Consistent marginals for a spin-(1, ½, 1) Heisenberg strip with three sites, one square and one pendant spin per cell

Each cell n ∈ ℤ has spins aₙ, bₙ and cₙ of lengths 1, ½ and 1 (ħ = 1), and

H = Σₙ [−0.5 aₙ·bₙ + aₙ·cₙ + cₙ·aₙ₊₂ + cₙ·cₙ₊₁].

Bound the ground-state energy per cell, e, by requiring a cluster's density matrix to look translation invariant.

Gaps and percentages come from the printed, rounded numbers, unless stated otherwise.

On the consecutive sites a₁, b₁, c₁, a₂, b₂, c₂, a₃ (written a₁…a₃), sharing each term equally among its copies gives

K = −(1/4) (a₁·b₁ + a₂·b₂) + (1/2) (a₁·c₁ + a₂·c₂) + c₁·a₃ + c₁·c₂,

whose translates add up to H. The lowest sectors of K begin at −4.071 for total spin 0 (21 multiplets), −4.3523 for 1 (51) and −4.263 for 2 (55). So e ≥ −4.353 (bounds are verified and rounded outwards). Averaged over translations, the true state has the same reduced density matrix (marginal) on a₁…a₂ and a₂…a₃, and minimizing ⟨K⟩ under that condition raises the bound to −4.206. To see what matters, each row below requires one more operator to have the same mean on all its copies in the cluster. Each was picked for its gain and simplicity, from up to 13 tried at that step.

operator | copies' means in the previous optimal density matrix | e ≥ | part of the full gain so far | lost if only this row is dropped (from unrounded values)
aₙ·cₙ | −1.06, −1.56 | −4.236 | 80% | 86%
bₙ·cₙ | −0.36, −0.61 | −4.217 | 93% | 11%
cₙ·aₙ₊₁ | 0.913, 0.993 | −4.207 | 99% | 7%

The multipliers of these conditions add terms that cancel between translates. Rounded, they give the certificate

K′ = −0.25 a₁·b₁ − 0.25 a₂·b₂ + a₁·c₁ + c₁·a₃ + c₁·c₂ + 0.15 b₁·c₁ − 0.15 b₂·c₂ − 0.25 c₁·a₂ + 0.25 c₂·a₃.

The lowest sectors of K′ begin at −4.207 for total spin 1, −4.2113 for 2 and −4.130 for 3. So e ≥ −4.212. The last row's −4.207 uses the multipliers before rounding, and the full −4.206 uses all the conditions, in separate certificates.

Matrix-product states of bond dimension χ give e ≤ −3.581 (χ = 2), −3.808 (χ = 4), −3.844 (χ = 8), −3.854 (χ = 16) and −3.857 (χ = 32). The best product state found has −3.250, so the correlation energy is about 0.607. The table's three lower bounds impose no condition, equal means for the terms of H, and equal marginals. The gap from the third to −3.857 is given relative to the correlation energy.

best cluster tried of each length | states | no condition | terms of H | marginals | gap | time
c₁…a₃ | 162 | −4.767 | −4.767 | −4.760 | 149% | 0.3 s
b₁…a₃ | 324 | −4.767 | −4.767 | −4.760 | 149% | 0.1 s
a₁…a₃ | 972 | −4.353 | −4.227 | −4.206 | 57% | 0.3 s
c₁…a₄ | 2916 | −4.132 | −4.048 | −4.018 | 27% | 1 s
c₁…b₄ | 5832 | −4.131 | −4.044 | −3.977 | 20% | 5 s

Hence −3.977 ≤ e ≤ −3.857. The lower bound comes from the marginals on c₁…b₄, by a separate certificate that is not printed. On c₁…b₄, operators outside H close 36% of the gap left at −4.044.

uncertified mean | optimum on 7 spins | on 9 | trial state
aₙ·bₙ | 0.471 | 0.438 | 0.454
aₙ·cₙ | −1.303 | −1.313 | −1.261
cₙ·aₙ₊₂ | −1.328 | −1.313 | −1.261
cₙ·cₙ₊₁ | −1.339 | −1.132 | −1.108
bₙ·cₙ | −0.424 | −0.433 | −0.445
cₙ·aₙ₊₁ | 0.976 | 0.953 | 0.942

The optimum has entropy 1.64 bits on a₁…a₃ but 2.77 on a₁…a₂, a drop that no translation-invariant state can have. On c₁…b₄ the drop is 0.44 bits.

With coefficient g on O = aₙ·cₙ + cₙ·aₙ₊₂ + cₙ·cₙ₊₁, equal marginals within c₁…a₄ and freshly optimized trial states with χ ≤ 16 give:

g | e ≥ | e ≤ | product state | gap | ⟨O⟩ at the optimum | in the trial state
0.25 | −1.187 | −1.140 | −1.000 | 34% | −3.765 | −3.596
0.5 | −2.130 | −2.042 | −1.750 | 30% | −3.773 | −3.615
1 | −4.018 | −3.854 | −3.250 | 27% | −3.777 | −3.628
1.5 | −5.907 | −5.669 | −4.750 | 26% | −3.778 | −3.633
2 | −7.796 | −7.487 | −6.250 | 25% | −3.779 | −3.636